Weighted clusters for the spin-1/2 Heisenberg model in a field on the trellis lattice with the diagonals of its squares, J = (1, 1, 1, 1), h = 2.5

Spins 1/2 sit on the infinite trellis lattice with the diagonals of its squares. Its 2D cell has two sites (A1, A2), and A1(1,0) is A1 shifted by (1,0) cells. Each cell's seven bonds form four symmetry classes:
class 1, J₁ = 1: A1–A1(1,0), A2–A2(1,0) (making chains)
class 2, J₂ = 1: A1–A2(0,−1), A1–A2(1,−1) (making chains)
class 3, J₃ = 1: A1–A2 (making dimers)
class 4, J₄ = 1: A1–A2(1,0), A1–A2(−1,0) (diagonals, making chains)
H = Σ J Sᵢ·Sⱼ − h Σ Sᶻᵢ counts each bond once, with h = 2.5 and ħ = 1. Bound the ground-state energy per site, e.

Bounds are rounded outwards (lower ones down, upper ones up). Unless stated otherwise, gaps and percentages come from the printed numbers.

Let c₁, c₂, c₃, c₄ be the means of ⟨S·S⟩ over each class and m that of ⟨Sᶻ⟩ over the sites. Then e = c₁ + c₂ + 0.5 c₃ + c₄ − 2.5 m. Let each bond take the field (5/14)|J| from each end. One bond splits by its total Sᶻ, with levels −0.75, 0.25, −3/28, 17/28. Term by term, e ≥ −(7/2) × 0.75 = −2.6250.

Any state bounds e from above. These repeat a unit along the given cell vectors, perhaps with commuting or disjoint gates on top, so that interval arithmetic can evaluate them on the infinite lattice.
optimized unit | repeated by | e ≤
22 unentangled spins | (5,1) (1,−2) | −0.6990
two spins with 7 commuting gates exp(−iθSᶻSᶻ), one a bond, in local axes | (1,0) (0,1) | −0.7802
one 16-site cluster | (4,0) (2,−2) | −0.7751
one 16-site cluster joined by three 4-site gates | (4,0) (2,−2) | −0.7967

For Anderson's cluster bound, spread one cell's total couplings, 2 for c₁, 2 for c₂, 1 for c₃, 2 for c₄ and −5 for m, over the matching terms in a cluster, to make an operator W. Averaged over its symmetry copies, ⟨W⟩ = 2e in the ground state, so e ≥ λ/2 for its lowest eigenvalue λ. The weights can be tuned, and other terms added with weights that cancel over equivalent places, since neither changes that average. These are six of 50 clusters tried with tuned weights, each the best trade-off of bound and simplicity in its size range, except V, picked as a weaker contrast:
I, A1 with five of its seven neighbours: A1, A2, A1(1,0), A1(−1,0), A2(0,−1), A2(1,−1)
II, A1 with its seven neighbours: A1, A2, A1(1,0), A1(−1,0), A2(1,0), A2(−1,0), A2(0,−1), A2(1,−1)
III, a class-3 bond with its eight neighbours: A1, A2, A1(1,0), A1(−1,0), A2(1,0), A2(−1,0), A1(0,1), A2(0,−1), A1(−1,1), A2(1,−1)
IV, a tetrahedron with eight of its ten neighbours: A1, A2, A1(1,0), A2(1,0), A1(0,1), A1(−1,0), A2(−1,0), A1(−1,1), A2(1,−1), A1(2,0), A2(2,0), A2(0,−1)
V, a tetrahedron with eight of its ten neighbours: A1, A2, A1(1,0), A2(1,0), A1(−1,0), A2(−1,0), A1(2,0), A2(2,0), A2(0,−1), A1(1,1), A1(−1,1), A2(2,−1)
VI, a tetrahedron with its ten neighbours: A1, A2, A1(1,0), A2(1,0), A1(0,1), A2(1,−1), A1(−1,0), A2(−1,0), A1(2,0), A2(2,0), A2(0,−1), A1(1,1), A1(−1,1), A2(2,−1)

The table has certified lower bounds on e, with the number of free weights in brackets. The gap is from a row's best bound to the best trial state's energy, relative to that energy's magnitude, 0.7967.
cluster | sites | bonds by class | equal weights | tuned weights | added pair terms | added three-site terms | gap | seconds
I | 6 | 3+4+1+2 | −1.1504 | −1.0273 (5) | −1.0235 (9) | −1.0073 (17) | 26% | 0.4
II | 8 | 5+4+3+4 | −1.1649 | −0.9423 (9) | −0.9250 (23) | −0.9074 (66) | 14% | 1
III | 10 | 6+8+3+4 | −1.1794 | −0.9196 (5) | −0.9018 (13) | −0.8931 (38) | 12% | 3
IV | 12 | 8+8+4+6 | −1.0544 | −0.8990 (16) | −0.8857 (58) | not run | 11% | 6
V | 12 | 6+8+4+6 | −1.1364 | −0.9644 (6) | −0.9473 (18) | −0.9283 (58) | 17% | 8
VI | 14 | 10+12+4+6 | −1.0530 | −0.8799 (9) | −0.8677 (33) | not run | 8.9% | 16
On VI, tuned weights close 68% of the gap from −1.0530 and added pair terms 4.8%. The 10 sites of III beat the 12 of V by 0.0352.

Number the sites of VI from 1 to 14. Each row's terms share its weight evenly.
for | terms | equal weight | mean in a ground state of that W | tuned weight
c₁ | 1–3, 2–4 | 0.4 | 0.010 | 0.796
c₁ | 1–7, 2–8, 3–9, 4–10 | 0.8 | 0.101 | 0.883
c₁ | 5–12, 5–13, 6–11, 6–14 | 0.8 | 0.210 | 0.321
c₂ | 1–6, 2–5, 3–6, 4–5 | 2/3 | −0.085 | 0.983
c₂ | 1–11, 2–13, 3–14, 4–12 | 2/3 | −0.177 | 0.69
c₂ | 7–11, 8–13, 9–14, 10–12 | 2/3 | −0.128 | 0.327
c₃ | 1–2, 3–4 | 0.5 | −0.102 | 0.793
c₃ | 7–8, 9–10 | 0.5 | −0.139 | 0.207
c₄ | 1–4, 2–3 | 2/3 | −0.263 | 0.976
c₄ | 1–8, 2–7, 3–10, 4–9 | 4/3 | −0.549 | 1.024
m | 1, 2, 3, 4 | −10/7 | −0.012 | −3.321
m | 5, 6 | −5/7 | 0.478 | −0.394
m | 7, 8, 9, 10 | −10/7 | 0.121 | −0.904
m | 11, 12, 13, 14 | −10/7 | 0.403 | −0.381
Equal weights let m be −0.012 on site 1 but 0.478 on the equivalent site 5. Tuning gives these two terms the weights −0.83 and −0.20, and both means become 0.187 in a mixture of the tuned W's lowest states. For total Sᶻ = 0, 1, 2, 3, 4, W's lowest levels are −1.6617, −1.7308, −1.7599, −1.7597, −1.7268, and no other sector goes below the least of them. With these rounded weights, interval Cholesky factorization proves W ≥ −1.7599, so e ≥ −0.8800. The table's −0.8799 comes from a separate certificate, with the weights tuned to seven decimals.

That optimum still tells apart operators that the lattice makes equivalent. Added terms equalize the sets (a), (b) and (c) in turn, each the best of up to four tried, using five of the 24 further free weights.
set | added terms | mean just before its turn | weight
(a) | SˣSˣ + SʸSʸ on 1–5, 2–6, 3–5, 4–6 | 0.071 | −0.095
(a) | SˣSˣ + SʸSʸ on 1–13, 2–11, 3–12, 4–14 | 0.055 | −0.183
(a) | SˣSˣ + SʸSʸ on 7–13, 8–11, 9–12, 10–14 | 0.119 | 0.278
(b) | Sᶻ₁Sᶻ₅, Sᶻ₂Sᶻ₆, Sᶻ₃Sᶻ₅, Sᶻ₄Sᶻ₆ | 0.046 | 0.013
(b) | Sᶻ₃Sᶻ₁₂, Sᶻ₄Sᶻ₁₄, Sᶻ₂Sᶻ₁₁, Sᶻ₁Sᶻ₁₃ | 0.011 | −0.178
(b) | Sᶻ₇Sᶻ₁₃, Sᶻ₈Sᶻ₁₁, Sᶻ₉Sᶻ₁₂, Sᶻ₁₀Sᶻ₁₄ | 0.094 | 0.165
(c) | SˣSˣ + SʸSʸ on 1–12, 2–14, 3–13, 4–11 | 0.072 | −0.115
(c) | SˣSˣ + SʸSʸ on 5–7, 5–9, 6–8, 6–10 | 0.108 | 0.115
The 14 earlier weights are now 0.867, 0.841, 0.292, 1.007, 0.749, 0.244, 0.731, 0.269, 0.942, 1.058, −3.311, −0.4, −0.904, −0.385. With this rounding, W ≥ −1.7451, so e ≥ −0.8726, a gain of 0.0074. With unrounded weights, the three steps bring 35.4%, 49.3% and 15.3% of the gain. The table's −0.8677 comes from a separate certificate, with all 33 free weights tuned to seven decimals.

The best lower bound is the table's entry for VI with added pair terms, whose certificate isn't printed. So −0.8677 ≤ e ≤ −0.7967, which is 0.0977 to 0.1687 below the unentangled state's −0.6990. Diagonalizing 16 sites with periods (4,0) (1,−2) gives an uncertified −0.8392.
uncertified mean | optimum of cluster VI | best trial state | difference × coefficient in e
c₁ | −0.0706 | −0.2002 | −0.1296
c₂ | −0.1189 | −0.0092 | 0.1097
c₃ | 0.0764 | 0.2143 | 0.0690
c₄ | −0.2460 | −0.1947 | 0.0513
m | 0.1882 | 0.1999 | −0.0293
The last column adds up to 0.0711, which differs from cluster VI's gap of 0.0710 owing to rounding.

Retuning cluster IV, without added terms, at other values of h gives these bounds, beside some of its uncertified means:
h | e ≥ | m
1 | −0.7095 | 0.07
1.5 | −0.7532 | 0.10
2 | −0.8155 | 0.15
3 | −1.0002 | 0.22
3.5 | −1.1210 | 0.27
4.5 | −1.4374 | 0.38
Used as a trial state at another h, the original ground state has energy e + (−m)(h − 2.5), which can't be below that row's bound. Since e ≤ −0.7967, h = 4.5 gives m ≤ (−1.4374 + 0.7967)/(−2) ≤ 0.321 and h = 1 gives m ≥ (−0.7095 + 0.7967)/1.5 ≥ 0.058.